The magnetization curve of the spin-1 Ising–Heisenberg bond-alternating chain

Each cell n ∈ ℤ has spins aₙ and bₙ of length 1 (ħ = 1), and

H = H₀ − h Sᶻ_total, with H₀ = Σₙ [aₙ·bₙ + 0.25 bᶻₙaᶻₙ₊₁].

Bound M, the ground state's Sᶻ per cell, for h ≥ 0.

Bounds on energies, M and h are rounded outwards (lower ones down, upper ones up). Widths come from the printed bounds.

Let e(h) be the ground-state energy per cell. At h = 2, the translates of

K = 0.05 a₁·b₁ + 0.95 a₂·b₂ + 0.2 bᶻ₁aᶻ₂ + 0.05 bᶻ₂aᶻ₃ − 0.1 aᶻ₁ − 1.85 aᶻ₂ − 0.05 aᶻ₃ − 0.2 bᶻ₁ − 1.8 bᶻ₂

add up to H. The lowest sectors of K begin at −2.903 for total Sᶻ = 1 (45 states), −2.927 for 2 (30), −2.9512 for 3 (15) and −(40 + √362)/20 ≈ −2.9513 for 4 (5). So e(2) ≥ −2.952.

Below, L ≤ e comes in the same way from clusters of up to seven spins, with optimized weights. These are separate certificates, which are not printed, and L(2) = −2.93851 improves on the bound from K. A matrix-product state with ⟨H₀⟩ ≤ ε and magnetization m (both rounded safely) gives e ≤ U = ε − hm, rounded up. Reversing all spins shows that M ≥ 0 for h > 0. A ground state at h is a trial state at h′, so (h′ − h)M ≤ U(h) − L(h′), and the best h′ on each side gives the last column. A cluster certificate proves M = 2 for h > 2.251.

h | ε | m | U | L | proved M
0 | −2.0142 | 0 | −2.0142 | −2.0157 | within ±0.0019
0.2 | −2.0142 | 0 | −2.0142 | −2.0157 | 0 to 0.0025
0.4 | −2.0142 | 0 | −2.0142 | −2.0157 | 0 to 0.0038
0.6 | −2.0142 | 0 | −2.0142 | −2.0157 | 0 to 0.0075
0.8 | −2.0142 | 0 | −2.0142 | −2.0157 | 0 to 0.020
1 | −2.0142 | 0 | −2.0142 | −2.0182 | 0 to 0.63
1.2 | −0.93847 | 1 | −2.13847 | −2.13851 | 0.60 to 1.01
1.4 | −0.93847 | 1 | −2.33847 | −2.33851 | 0.99980 to 1.00007
1.6 | −0.93847 | 1 | −2.53847 | −2.53851 | 0.99990 to 1.00010
1.8 | −0.93847 | 1 | −2.73847 | −2.73851 | 0.99993 to 1.00020
2 | −0.93847 | 1 | −2.93847 | −2.93851 | 0.99 to 1.19
2.2 | 0.12501 | 1.5 | −3.17499 | −3.17501 | 1.18 to 1.88
2.4 | 1.25 | 2 | −3.55 | −3.55 | 2

The trial energy −2.0142 exceeds L(1) by at most 0.004, so M ≤ 0.004/(1 − h) below 1. For 0 < h ≤ 0.75, this keeps M within 0 to 0.016. The trial state at h = 0 has, averaged over n, ⟨aₙ·bₙ⟩ = −1.985 and ⟨bᶻₙaᶻₙ₊₁⟩ = −0.116.

The trial energy −0.93847 − h exceeds L(1.2) by at most 0.00004 and L(2) by at most 0.00004, so 1 − 0.00004/(h − 1.2) ≤ M ≤ 1 + 0.00004/(2 − h) in between. For 1.4 ≤ h ≤ 1.8, this keeps M within 0.99980 to 1.00020, where 1 is 1/2 of saturation. The trial state at h = 1.2 has, averaged over n, ⟨aᶻₙ⟩ = 0.500, ⟨bᶻₙ⟩ = 0.500, ⟨aₙ·bₙ⟩ = −0.999 and ⟨bᶻₙaᶻₙ₊₁⟩ = 0.242.

At h = 1.6, the rows 1.2 and 2 give (−2.13851 + 2.53847)/0.4 ≤ M ≤ (−2.53847 + 2.93851)/0.4. That interval depends on the cluster (a run of sites in the order a₁, b₁, a₂, …) as follows. The row a₁…a₃ beats the −2.952 of K on the same cluster, because K has simple weights in place of the optimal ones.

best of up to three clusters of each length, by the sum of both L | L(1.2) | L(2) | M(1.6) | width, as a part of saturation | time
a₁b₁a₂ | −2.1434 | −2.952 | 0.987 to 1.034 | 2.4% | 0.07 s
a₁…b₂ | −2.13946 | −2.93946 | 0.9975 to 1.0025 | 0.25% | 0.07 s
a₁…a₃ | −2.139 | −2.939 | 0.9986 to 1.0014 | 0.14% | 0.3 s
a₁…b₃ | −2.13851 | −2.93851 | 0.99990 to 1.00010 | 0.010% | 0.7 s

The rounded table can't prove an exactly flat plateau, but it limits how wide one can be. A state of magnetization M has ⟨H₀⟩ ≥ L + hM for every row of the first table. To be a ground state it must lie at or below every trial energy, which is possible only between the fields listed here for chosen values of M.

M | ⟨H₀⟩ ≥ | lowest h | highest h
0 | −2.0157 | 0 | (−0.93847 + 2.0157)/1 ≤ 1.08
1 | −0.93851 | (−0.93851 + 2.0142)/1 ≥ 1.07 | (0.12501 + 0.93851)/(1.5 − 1) ≤ 2.13